Diffusion coefficient of a lattice gas whose particles have two internal states

Each site of an infinite chain is empty (0) or holds one particle, in state X or Y. Strings of adjacent sites change at these rates, which add where two rules make the same change:
X0 ⇌ 0X: 1 both ways
X0 ⇌ Y0: 1/2 forward, 1/6 back
0X ⇌ 0Y: 1/2 forward, 1/6 back
In equilibrium the sites are independent, and 0, X, Y have probabilities 1/5, 1/5, 3/5. Particles are conserved, so there is no gap: if nothing else is conserved, hydrodynamics predicts that a wave of small wave number k relaxes at the rate Dk². Bound the Green–Kubo coefficient D.

Bounds are rounded outwards (lower ones down, upper ones up). Percentages come from the printed bounds, and the one after “at least” is rounded down.

The density is 4/5, and the particle number's variance per site is χ = 4/25. By the Varadhan–Spohn formula, Dχ is the infimum of ΣPc(d + δG)². The sum is over the forward moves, of probability P, rate c and particle displacement d, and δG is the change in any weighted count G of local patterns. G = 0 gives Dχ ≤ (1/25) = 1/25, so D ≤ 1/4.

Upper bounds. Let N count a pattern, with * for any site. Scaling one count optimally removes b²/A, where b = ΣPc·d·δG and A = ΣPc·δG². For G = N(XY) − N(YX), the flux Pc splits by (d, δG), apart from (0, 0), as (0, −1): 2/125, (0, 1): 2/125, (1, 0): 4/625, (1, 1): 12/625, (1, 2): 9/625. The distinct gains from a pattern of up to 3 sites that contains no 0, alone or less its mirror image:
G | b | A | D ≤
N(XY) | 3/125 | 1/25 | 0.1600
N(XXY) | 3/625 | 1/125 | 0.2320
N(XYY) | 9/625 | 3/125 | 0.1960
N(XY) − N(YX) | 6/125 | 68/625 | 0.1177
N(XXY) − N(YXX) | 6/625 | 268/15625 | 0.2165
N(XYY) − N(YYX) | 18/625 | 912/15625 | 0.1612
Together, N(XY) − N(YX), N(X*Y) − N(Y*X) and N(XYY) − N(YYX) have A = [[1700,−300,1020], [−300,800,60], [1020,60,912]]/15625 and b = (6/125, 0, 18/625). The weights −A⁻¹b = (−0.598, −0.238, 0.191) remove b·A⁻¹b, and give D ≤ 0.1051.

Lower bounds. Take other reversible rates a, of either sign, on the same moves, such that forward minus backward rates in a window equal h(window less its last site) − h(window less its first). Then ΣPa·δG = 0 for every G, and Cauchy–Schwarz gives Dχ ≥ (ΣPad)²/Σ(Pa²/c).
With each rule padded to 2 sites, take a = 4 for X0→0X (c = 1), −3 for X0→Y0 (c = 1/2), 3 for 0X→0Y (c = 1/2). Here c counts only the rules as padded. Then h = [X] + [Y], where brackets test a pattern. So Dχ ≥ (4/25)²/(52/25), and D ≥ 1/13.
With each rule padded to 4 sites, take a = 16 for 0X00→00X0 (c = 1), 12 for 0X0X→00XX (c = 1), 12 for 0X0Y→00XY (c = 1), 12 for XX00→X0X0 (c = 1), 8 for XX0X→X0XX (c = 1), 8 for XX0Y→X0XY (c = 1), 12 for YX00→Y0X0 (c = 1), 8 for YX0X→Y0XX (c = 1), 8 for YX0Y→Y0XY (c = 1), −3 for 0X00→0Y00 (c = 1/2), −9 for XX00→XY00 (c = 1/2), −6 for XX0X→XY0X (c = 1/2), −6 for XX0Y→XY0Y (c = 1/2), −9 for YX00→YY00 (c = 1/2), −6 for YX0X→YY0X (c = 1/2), −6 for YX0Y→YY0Y (c = 1/2), 3 for 00X0→00Y0 (c = 1/2), 9 for 00XX→00YX (c = 1/2), 9 for 00XY→00YY (c = 1/2), 6 for X0XX→X0YX (c = 1/2), 6 for X0XY→X0YY (c = 1/2), 6 for Y0XX→Y0YX (c = 1/2), 6 for Y0XY→Y0YY (c = 1/2), and otherwise 0. Here c counts only the rules as padded. Then h = 13[*X*] − 10[*XX] − 10[*XY] + [*Y*] + 2[*YX] + 2[*YY] + [X*X] + [X*Y] − 10[XX*] + 9[XXX] + 9[XXY] + 2[XY*] − 3[XYX] − 3[XYY] + [Y*X] + [Y*Y] − 10[YX*] + 9[YXX] + 9[YXY] + 2[YY*] − 3[YYX] − 3[YYY]. So Dχ ≥ (48/125)²/(6068/625), and D ≥ 0.09492.

Optimizing over all patterns, or all such rates, within a window:
sites | independent choices of a | D ≥ | D ≤ | seconds
2 | 1 | 0.07692 | 0.1177 | <0.01
3 | 1 | 0.07692 | 0.1049 | <0.01
4 | 4 | 0.09514 | 0.1021 | 0.04
5 | 8 | 0.09529 | 0.1011 | 0.4
6 | 29 | 0.09801 | – | 0.6

So 0.09801 ≤ D ≤ 0.1011, a width of 3.1% of the upper bound. The uncorrelated estimate G = 0 is too high by at least 147%. With the same rates at other densities (a on 5 sites, G on 4):
density | bound from G = 0 | D ≥ | D ≤
4/13 | 0.2500 | 0.1674 | 0.1773
4/7 | 0.2500 | 0.1227 | 0.1321
12/13 | 0.2500 | 0.08347 | 0.08841
36/37 | 0.2500 | 0.07915 | 0.08322